Is Seidl's plan optimal for three electrons with a softened Coulomb repulsion?

On a continuous line, the unit cells from x = 0 to 13 have constant densities ρ = A 0.1, B 0.15, C 0.25, D 0.45, E 0.75, F 0.45, G 0.25, H 0.15, J 0.1, K 0.1, L 0.1, M 0.1, P 0.05. Pairs at distance d repel with w = 1/√(d² + 6.25). V is the least mean repulsion of any plan, a joint distribution of the 3 positions with density ρ.

Bounds on V are rounded outwards (lower ones down, upper ones up), and percentages come from the printed numbers. Numbers after “at least” are rounded down, and those after “within” up, as is the constant κ.

With ∫xρ = 15.7 and ∫x²ρ = 103.80, the mean d² of a pair is at most (103.80 − 246.49/3) ≈ 21.6, which would need a fixed centre of mass. As w is falling and convex in d², V ≥ 0.568.

The running totals of ρ are 0.1, 0.25, 0.5, 0.95, 1.7, 2.15, 2.4, 2.55, 2.65, 2.75, 2.85, 2.95, 3. Seidl's plan puts particles where they reach t, t + 1 and t + 2, for t uniform in (0, 1), moving linearly through
t | positions | repulsion, at the unrounded positions
0 | 0, 4.07, 5.67 | 0.708
0.1 | 1, 4.2, 5.89 | 0.760
0.15 | 1.33, 4.27, 6 | 0.777
0.25 | 2, 4.4, 6.4 | 0.799
0.4 | 2.6, 4.6, 7 | 0.799
0.5 | 3, 4.73, 7.67 | 0.777
0.55 | 3.11, 4.8, 8 | 0.760
0.65 | 3.33, 4.93, 9 | 0.708
0.7 | 3.44, 5, 9.5 | 0.687
0.75 | 3.56, 5.11, 10 | 0.666
0.85 | 3.78, 5.33, 11 | 0.632
0.95 | 4, 5.56, 12 | 0.604
1 | 4.07, 5.67, 13 | 0.574
Integrating over t gives V ≤ 0.7252690. The plan would be optimal if w were convex in d, but w is concave below d ≈ 1.77. The tangent at d = 3.19 stays under w down to 0, and using it on that stretch makes w convex and gives V ≥ 0.7119525. The two differ because neighbours come within 1.56.

A plan on cell centres becomes a continuous one, with the same distances, when all particles slide together across their cells. This one gives V ≤ 0.7320:
probability | cells | d | repulsion, rounded
0.1 | AEF | 4, 5, 1 | 0.2120 + 0.1789 + 0.3714 = 0.7623
0.05 | BEF | 3, 4, 1 | 0.2561 + 0.2120 + 0.3714 = 0.8395
0.1 | BEG | 3, 5, 2 | 0.2561 + 0.1789 + 0.3123 = 0.7473
0.15 | CEG | 2, 4, 2 | 0.3123 + 0.2120 + 0.3123 = 0.8366
0.1 | CEH | 2, 5, 3 | 0.3123 + 0.1789 + 0.2561 = 0.7473
0.05 | DEH | 1, 4, 3 | 0.3714 + 0.2120 + 0.2561 = 0.8395
0.1 | DEJ | 1, 5, 4 | 0.3714 + 0.1789 + 0.2120 = 0.7623
0.05 | DFK | 2, 6, 4 | 0.3123 + 0.1538 + 0.2120 = 0.6781
0.1 | DFL | 2, 7, 5 | 0.3123 + 0.1345 + 0.1789 = 0.6257
0.1 | DFM | 2, 8, 6 | 0.3123 + 0.1193 + 0.1538 = 0.5854
0.05 | DFP | 2, 9, 7 | 0.3123 + 0.1071 + 0.1345 = 0.5539
0.05 | EEK | 0, 5, 5 | 0.4000 + 0.1789 + 0.1789 = 0.7578

For a lower bound, take any plan and round each coordinate up or down at random, independently and without bias, to a mesh of spacing h. That adds a variance of h²/6 on average, so if w″ ≤ κ the repulsion rises by at most κh²/6 for each pair, or κh²/2 in all. Here w″ peaks at d² = 9.375, and κ = 0.013 suffices. Whatever the plan, each cell's weight goes equally to its ends, giving node occupations m. So for any potential u on the nodes, the rounded plan costs at least the mesh bound, Σmu + min(repulsion − Σu), minimized over all their configurations. For h = 1, with an optimal u rounded:
x = 0, 1, 2, 3, 4, 5, 6, 7, 8, 9, 10, 11, 12, 13: m = 0.05, 0.125, 0.2, 0.35, 0.6, 0.6, 0.35, 0.2, 0.125, 0.1, 0.1, 0.1, 0.075, 0.025; u = 0.1243, 0.1934, 0.2828, 0.3721, 0.4504, 0.4531, 0.4134, 0.3212, 0.2319, 0.1627, 0.1103, 0.0661, 0.0316, 0
Rounded down, Σmu is 1.03348 and the minimum is −0.30991, with particles at 0, 4 and 6.

Finer meshes, with upper bounds from sliding plans across cells of side h (the best of which stands for V in gap/V), give
h | nodes | mesh bound | κh²/2, rounded up | V ≥ | V ≤ | gap/V | time
1 | 14 | 0.7235 | 0.0065 | 0.7170 | 0.7320 | 2.1% | 0.01 s
1/2 | 27 | 0.7245 | 0.0017 | 0.7228 | 0.7273 | 0.62% | 0.01 s
1/4 | 53 | 0.72499 | 0.00041 | 0.72458 | 0.72576 | 0.16% | 0.03 s
1/8 | 105 | 0.725133 | 0.000102 | 0.725031 | 0.725321 | 0.040% | 0.1 s
1/16 | 209 | 0.725163 | 0.000026 | 0.725137 | 0.725224 | 0.012% | 0.8 s
1/32 | 417 | 0.7251775 | 0.0000064 | 0.7251711 | 0.7251921 | 0.0029% | 8 s

In the finest mesh plan, particles can coincide, and the centre of mass has variance 1.4, against 1.4 in Seidl's. A particle's mean distance to its nearest neighbour, by its cell, is (uncertified)
cell | A | B | C | D | E | F | G | H | J | K | L | M | P
Seidl's plan | 3.63 | 2.80 | 2.07 | 1.60 | 1.79 | 1.60 | 2.07 | 2.80 | 3.63 | 4.49 | 5.28 | 6.06 | 6.89
mesh plan | 3.67 | 2.84 | 2.11 | 1.66 | 1.66 | 1.63 | 2.02 | 2.80 | 3.80 | 4.48 | 5.29 | 6.06 | 6.89

The best of these bounds are 0.7251711 ≤ V ≤ 0.7251921, so Seidl's plan is too high by at least 0.010%. Changing the range in w = 1/√(d² + s), and taking the better of the mesh h = 1/16 and the bounds from Seidl's plan:
s | V ≥ | V ≤ | Seidl's plan | which is
1 | 0.9644 | 0.9645 | 0.9645 | optimal, as the tangent at d = 1.28 leaves w unchanged at all its distances
2.25 | 0.87975 | 0.87988 | 0.87988 | within 0.015%, but not proved optimal
16 | 0.55692 | 0.55695 | 0.56001 | too high by at least 0.54%
56.25 | 0.352383 | 0.352391 | 0.355214 | too high by at least 0.80%